Density-matrix conditions for a C₁₂H₁₂ dianion with one pentagon in the Hubbard model

The neutral parent is C₁₂H₁₂, with the SMILES C=CC(C=C)=CC=C1C=CC=C1. Its 12 carbons, numbered in that order, have one π orbital each, and the 12 bonds are 1–2–3–4–5, 6–7–…–12, 3–6 and 8–12. The Hamiltonian is H = −Σ tᵢⱼhᵢⱼ + U Σ nᵢ↑nᵢ↓, where hᵢⱼ = Σσ (c†ᵢσ cⱼσ + h.c.) hops along a bond. The hopping tᵢⱼ is 0.9 on 2–3, 3–4, 6–7, 8–9, 8–12 and 10–11, and 1.1 on the other bonds, with U = 6.

We bound E₀, the lowest energy of this finite lattice model with 14 π electrons and any spin, by minimizing ⟨H⟩ under conditions that every two-electron density matrix obeys. The dual solutions are verified in interval arithmetic.

Bounds are rounded outwards (lower ones down, upper ones up). Gaps, gains and their percentages come from the printed numbers.

The Hückel levels are −2.168, −1.924, −1.220, −1.100, −0.738, −0.579, 0.213, 0.928, 1.100, 1.638, 1.780 and 2.071, so 14 free electrons close a shell below a gap of 0.715. The best determinant found, which breaks spin symmetry with |n↑ − n↓| up to 0.91, gives E₀ ≤ 6.208 and a Lanczos vector of spin 0 over 627,264 determinants gives E₀ ≤ 3.879, a correlation energy of 2.329.

Averaged over spin rotations and the four permutations of the atoms that preserve H, the one- and two-electron density matrices have 1974 distinct entries, which fix ⟨H⟩ and are tied by ⟨Σnᵢ⟩ = 14 and ⟨c†c(Σnᵢ − 14)⟩ = 0. Condition D asks for ⟨A†A⟩ ≥ 0 for every combination A of products cc, which gives blocks of 78 singlet and 66 triplet pairs. Alone, it lets all 91 electron pairs take the ground state of two electrons with the one-body terms divided by 13. That energy is at least −0.3156 for a singlet and −0.3148 for a triplet, so E₀ ≥ 91×(−0.3156) = −28.7196. This puts 9.99 electrons in one orbital.

Q does the same for c†c†, and G for c†c less a constant, with 144 charge and 144 spin operators. T1 and T2 ask for ⟨A†A + AA†⟩ ≥ 0 with A made of ccc or of c†cc, in which three-electron terms cancel. Here their terms lie on at most two atoms or on one of the 14 connected triples. Symmetry splits the blocks further.

conditions | largest block | seconds | E₀ ≥ | gap/correlation energy
DQ | 42 | 5.4 | −0.255 | 178%
DG | 72 | 12 | 1.225 | 114%
DQG | 72 | 14 | 3.057 | 35%
DQG + T1 | 80 | 19 | 3.346 | 23%
DQG + T2 terms within a bond | 72 | 15 | 3.183 | 30%
DQG + T2 terms on any two atoms | 200 | 20 | 3.454 | 18%
DQG + T1 + T2 | 248 | 35 | 3.657 | 9.5%

The optima found violate the missing conditions by these lowest eigenvalues, for A with a unit vector of coefficients over distinct products of spin orbitals.

optimum | Q (singlet, triplet) | G (charge, spin) | T1 (spin ½, 3/2) | T2 (spin ½, 3/2)
D | −5.9, −5.9 | −36, −60 | −4.7, −2.4 | −24, −21
DQ | imposed | −0.53, −0.67 | −0.13, −0.058 | −0.66, −0.62
DG | −0.17, −0.073 | imposed | −0.090, ≥ 0 | −0.13, −0.076
DQG | imposed | imposed | −0.042, −0.019 | −0.060, −0.026
DQG + T1 | imposed | imposed | imposed | −0.044, −0.028

A most violated T2 operator at the DQG optimum has 8%, 72% and 20% of its weight on one, two and three atoms. Of the 0.600 that T1 and T2 gain together, T1 alone brings 48% and T2 within bonds 21%. Taking one block out of DQG lowers its unrounded bound by 1.555 for Q's singlets, 0.560 for G's spin block, 0.335 for D's singlets, 0.149 for G's charge block and 0.054 for Q's triplets, and by under 0.001 for D's triplets. Some of the uncertified optimal moments compare with the symmetry-averaged trial state's as follows.

moment | DQ | DQG | all five | trial state
⟨n₁⟩ | 1.148 | 1.110 | 1.097 | 1.087
⟨n₂⟩ | 1.139 | 1.137 | 1.121 | 1.113
⟨n₃⟩ | 1.187 | 1.211 | 1.254 | 1.284
⟨n₆⟩ | 1.174 | 1.178 | 1.182 | 1.177
⟨n₇⟩ | 1.178 | 1.180 | 1.179 | 1.174
⟨n₁↑n₁↓⟩ | 0.158 | 0.133 | 0.130 | 0.123
⟨n₂↑n₂↓⟩ | 0.155 | 0.173 | 0.171 | 0.165
⟨n₃↑n₃↓⟩ | 0.194 | 0.244 | 0.296 | 0.324
⟨n₆↑n₆↓⟩ | 0.183 | 0.201 | 0.219 | 0.220
⟨n₇↑n₇↓⟩ | 0.185 | 0.202 | 0.212 | 0.209
⟨h₁₂⟩ | 1.411 | 1.066 | 1.113 | 1.145
⟨h₂₃⟩ | 0.826 | 0.787 | 0.763 | 0.714
⟨h₃₆⟩ | 0.979 | 0.887 | 0.922 | 0.905
⟨h₆₇⟩ | 1.148 | 0.882 | 0.938 | 0.980
⟨h₇₈⟩ | 0.896 | 0.866 | 0.827 | 0.737
⟨S₁·S₂⟩ | −1.063 | −0.435 | −0.482 | −0.516
⟨S₂·S₃⟩ | −0.335 | −0.172 | −0.135 | −0.105
⟨S₃·S₆⟩ | −0.475 | −0.211 | −0.194 | −0.174
⟨S₆·S₇⟩ | −0.728 | −0.272 | −0.298 | −0.357
natural occupation 6 | 1.873 | 1.700 | 1.695 | 1.691
natural occupation 7 | 1.873 | 1.550 | 1.621 | 1.654
natural occupation 8 | 0.314 | 0.644 | 0.532 | 0.401
natural occupation 9 | 0.133 | 0.453 | 0.401 | 0.380

As U varies, the first three rungs give these lower bounds.

U | best determinant | trial spin | E₀ ≤ | DQ | DG | DQG | last gap/correlation energy
−4 | −33.216 | 0 | −34.911 | −189.114 | −35.547 | −35.263 | 21%
1 | −10.936 | 0 | −11.133 | −11.790 | −11.215 | −11.160 | 14%
2 | −6.843 | 0 | −7.603 | −9.191 | −7.957 | −7.718 | 15%
4 | 0.560 | 0 | −1.447 | −4.573 | −2.803 | −1.897 | 22%
8 | 10.992 | 0 | 8.724 | 3.939 | 4.655 | 7.593 | 50%
16 | 27.771 | 0 | 26.225 | 20.282 | 16.044 | 24.410 | 117%